Charge transfer with five strictly correlated electrons on 10 sites of a diamond lattice

A finite lattice model has five electrons, at most one per site. With coordinates in units of 1/√3, the sites are A (0,1,0), B (3,0,1), C (1,2,1), D (2,1,2), E (4,3,2), F (3,2,3), G (4,1,4), H (2,3,4), J (4,5,4), K (3,4,5). The Coulomb pair energy 36/r is rounded to w = 36, 22, 19, 16, 14, 13, 12, 11, 11, 10, 9 at squared distances r² = 1, 8/3, 11/3, 16/3, 19/3, 8, 9, 32/3, 35/3, 43/3, 16. For 0 ≤ x ≤ 0.85 the mean occupations are ρ = A 0.9 − x, B 0.75, C 0.15 + x, D 0.45, E 0.2, F 0.2, G 0.05 + x, H 0.55, J 0.75, K 1 − x. A plan is a mixture of configurations (lists of occupied sites) with these means, and V(x) is the least mean repulsion of any plan.

The pair energies are
   B  C  D  E  F  G  H  J  K
A 19 36 22 13 14 11 13  9 10
B    22 36 19 22 19 14 11 11
C       36 19 22 14 19 12 13
D          22 36 22 22 13 14
E             36 22 22 22 19
F                36 36 19 22
G                   22 16 19
H                      22 36
J                         36

Lower bounds. For a potential u on the sites, let c be the least of repulsion minus summed u over the 252 configurations. Averaging over a plan gives V(x) ≥ c + Σ u_i ρ_i(x), a line of slope u_C + u_G − u_A − u_K. Each u below is optimal at the stated x, and a configuration that attains c is in brackets.
1. At x = 0, u = (6, 9, 22, 26, 5, 18, 0, 25, 9, 25) has c = 177 − 71 = 106 (ABCHJ) and Σuρ = 77.25 − 9x, so V ≥ 183.25 − 9x.
2. At x = 0.85, u = (11, 27, 39, 54, 21, 46, 18, 24, 0, 5) has c = 186 − 123 = 63 (ABCFJ) and Σuρ = 92.8 + 41x, so V ≥ 155.8 + 41x.
3. Lines 1 and 2 cross at x ≈ 0.55, where u = (4, 9, 30, 36, 8, 22, 0, 19, 3, 16) has c = 191 − 81 = 110 (ABCFK) and Σuρ = 65.75 + 10x, so V ≥ 175.75 + 10x.
4. Lines 1 and 3 cross at x ≈ 0.39, where u = (6, 9, 23, 27, 7, 19, 0, 19, 5, 19) has c = 191 − 76 = 115 (ABCFK) and Σuρ = 66.15 − 2x, so V ≥ 181.15 − 2x.
5. Lines 2 and 3 cross at x ≈ 0.64, where u = (1, 15, 27, 42, 9, 32, 6, 12, 0, 5) has c = 186 − 75 = 111 (ABCFJ) and Σuρ = 55.2 + 27x, so V ≥ 166.2 + 27x.
6. Lines 1 and 4 cross at x = 0.3, where u = (6, 9, 23, 26, 6, 18, 0, 20, 5, 21) has c = 191 − 77 = 114 (ABCFK) and Σuρ = 67.85 − 4x, so V ≥ 181.85 − 4x.
7. Lines 3 and 4 cross at x = 0.45, where u = (6, 9, 29, 33, 7, 19, 0, 19, 5, 19) has c = 191 − 82 = 109 (ABCFK) and Σuρ = 69.75 + 4x, so V ≥ 178.75 + 4x.
8. Lines 3 and 5 cross at x ≈ 0.56, where u = (1, 11, 27, 38, 5, 24, 2, 8, 0, 5) has c = 186 − 63 = 123 (ABCFJ) and Σuρ = 45.6 + 23x, so V ≥ 168.6 + 23x.
9. Lines 2 and 5 cross at x ≈ 0.74, where u = (1, 17, 29, 44, 11, 36, 8, 14, 0, 5) has c = 186 − 83 = 103 (ABCFJ) and Σuρ = 60.3 + 31x, so V ≥ 163.3 + 31x.
10. Lines 1 and 6 cross at x = 0.28, where u = (6, 9, 23, 26, 6, 18, 0, 24, 9, 25) has c = 177 − 71 = 106 (ABCHJ) and Σuρ = 77.05 − 8x, so V ≥ 183.05 − 8x.

Upper bounds. At both ends, and wherever the highest line changes, a plan attains it:
x = 0: 0.2 ABDJK + 0.2 ABEHK + 0.2 ABFJK + 0.2 ADHJK + 0.1 BCHJK + 0.05 ABCHK + 0.05 ADGJK costs 0.2·181 + 0.2·176 + 0.2·173 + 0.2·197 + 0.1·196 + 0.05·193 + 0.05·172 = 183.25.
Lines 1 and 10, x = 0.2: 0.2 ABDJK + 0.2 ABFJK + 0.2 ADEHK + 0.2 BCGHJ + 0.1 BCHJK + 0.05 ABCHK + 0.05 ADGJK costs 0.2·181 + 0.2·173 + 0.2·193 + 0.2·171 + 0.1·196 + 0.05·193 + 0.05·172 = 181.45.
Lines 10 and 6, x = 1.2/4 = 0.3: 0.3 BCGHJ + 0.2 ABDJK + 0.2 ADEHK + 0.1 ABFJK + 0.1 BCFJK + 0.05 ABCHK + 0.05 ADGJK costs 0.3·171 + 0.2·181 + 0.2·193 + 0.1·173 + 0.1·190 + 0.05·193 + 0.05·172 = 180.65.
Lines 6 and 4, x = 0.7/2 = 0.35: 0.35 BCGHJ + 0.2 ABDJK + 0.2 ADEHK + 0.1 BCFJK + 0.05 ABCFK + 0.05 ABFJK + 0.05 ADGJK costs 0.35·171 + 0.2·181 + 0.2·193 + 0.1·190 + 0.05·191 + 0.05·173 + 0.05·172 = 180.45.
Lines 4 and 7, x = 2.4/6 = 0.4: 0.35 BCGHJ + 0.15 ABDJK + 0.15 ADEHK + 0.15 BCFJK + 0.05 ABCFK + 0.05 ABDHJ + 0.05 ADEGK + 0.05 ADGJK costs 0.35·171 + 0.15·181 + 0.15·193 + 0.15·190 + 0.05·191 + 0.05·181 + 0.05·174 + 0.05·172 = 180.35.
Lines 7 and 3, x = 3/6 = 0.5: 0.35 BCGHJ + 0.15 ABDHJ + 0.15 ADEGK + 0.15 BCFJK + 0.05 ABCFK + 0.05 ADEHK + 0.05 BCDJK + 0.05 CDGJK costs 0.35·171 + 0.15·181 + 0.15·174 + 0.15·190 + 0.05·191 + 0.05·193 + 0.05·204 + 0.05·195 = 180.75.
Lines 3 and 8, x = 7.15/13 = 0.55: 0.35 BCGHJ + 0.15 ABDHJ + 0.15 ADEGK + 0.15 BCFJK + 0.05 ABCFK + 0.05 BCDJK + 0.05 CDEGK + 0.05 CDGHJ costs 0.35·171 + 0.15·181 + 0.15·174 + 0.15·190 + 0.05·191 + 0.05·204 + 0.05·200 + 0.05·198 = 181.25.
Lines 8 and 5, x = 2.4/4 = 0.6: 0.35 BCGHJ + 0.15 ABDHJ + 0.15 BCFJK + 0.1 ADEGK + 0.1 CDEGK + 0.05 ABCFK + 0.05 BCDGJ + 0.05 CDGHJ costs 0.35·171 + 0.15·181 + 0.15·190 + 0.1·174 + 0.1·200 + 0.05·191 + 0.05·201 + 0.05·198 = 182.4.
Lines 5 and 9, x = 2.9/4 = 0.725: 0.475 BCGHJ + 0.2 CDEGK + 0.125 ABDFJ + 0.05 ABCFK + 0.05 BCDGJ + 0.05 CDGHJ + 0.025 BCDHJ + 0.025 BCFJK costs 0.475·171 + 0.2·200 + 0.125·201 + 0.05·191 + 0.05·201 + 0.05·198 + 0.025·207 + 0.025·190 = 185.775.
Lines 9 and 2, x = 7.5/10 = 0.75: 0.45 BCGHJ + 0.2 CDEGK + 0.1 ABDFJ + 0.1 BCDGJ + 0.05 ABCFK + 0.05 BCFHJ + 0.05 CDGHJ costs 0.45·171 + 0.2·200 + 0.1·201 + 0.1·201 + 0.05·191 + 0.05·199 + 0.05·198 = 186.55.
x = 0.85: 0.25 BCGHJ + 0.2 BCDGJ + 0.15 CDGHJ + 0.1 BCEGH + 0.1 BCFGJ + 0.1 CDEGK + 0.05 ABCFK + 0.05 BCFHJ costs 0.25·171 + 0.2·201 + 0.15·198 + 0.1·192 + 0.1·193 + 0.1·200 + 0.05·191 + 0.05·199 = 190.65.
Mixing neighbouring plans attains it in between, so V is exact throughout. Its greatest sag below its end-to-end chord is 6.85, and relative to that the largest gap was 43% with 2 lines, 20% with 3 or 4, 4.4% with 5 or 6, 2.2% with 7 and 1.2% with 8 or 9.

At a kink two potentials are optimal, so their difference stops a combination of counts n from fluctuating:
x | slope | in every optimal plan
0.2 | −9 → −8 | n(CE) − n(H) = 0
0.3 | −8 → −4 | n(HJK) = 2
0.35 | −4 → −2 | n(DEF) − n(H) − 2n(K) = −1
0.4 | −2 → 4 | n(CD) = 1
0.5 | 4 → 10 | 3n(DF) + n(CE) − 2n(AJ) − 3n(K) = −1
0.55 | 10 → 23 | 5n(BDFG) − 8n(HK) = 2
0.6 | 23 → 27 | n(F) − n(ACJK) = −2
0.725 | 27 → 31 | n(F) − n(AJK) = −1
0.75 | 31 → 41 | n(JK) = 1
For any bias b between 10 and 23, V(x) − bx is least at x = 0.55.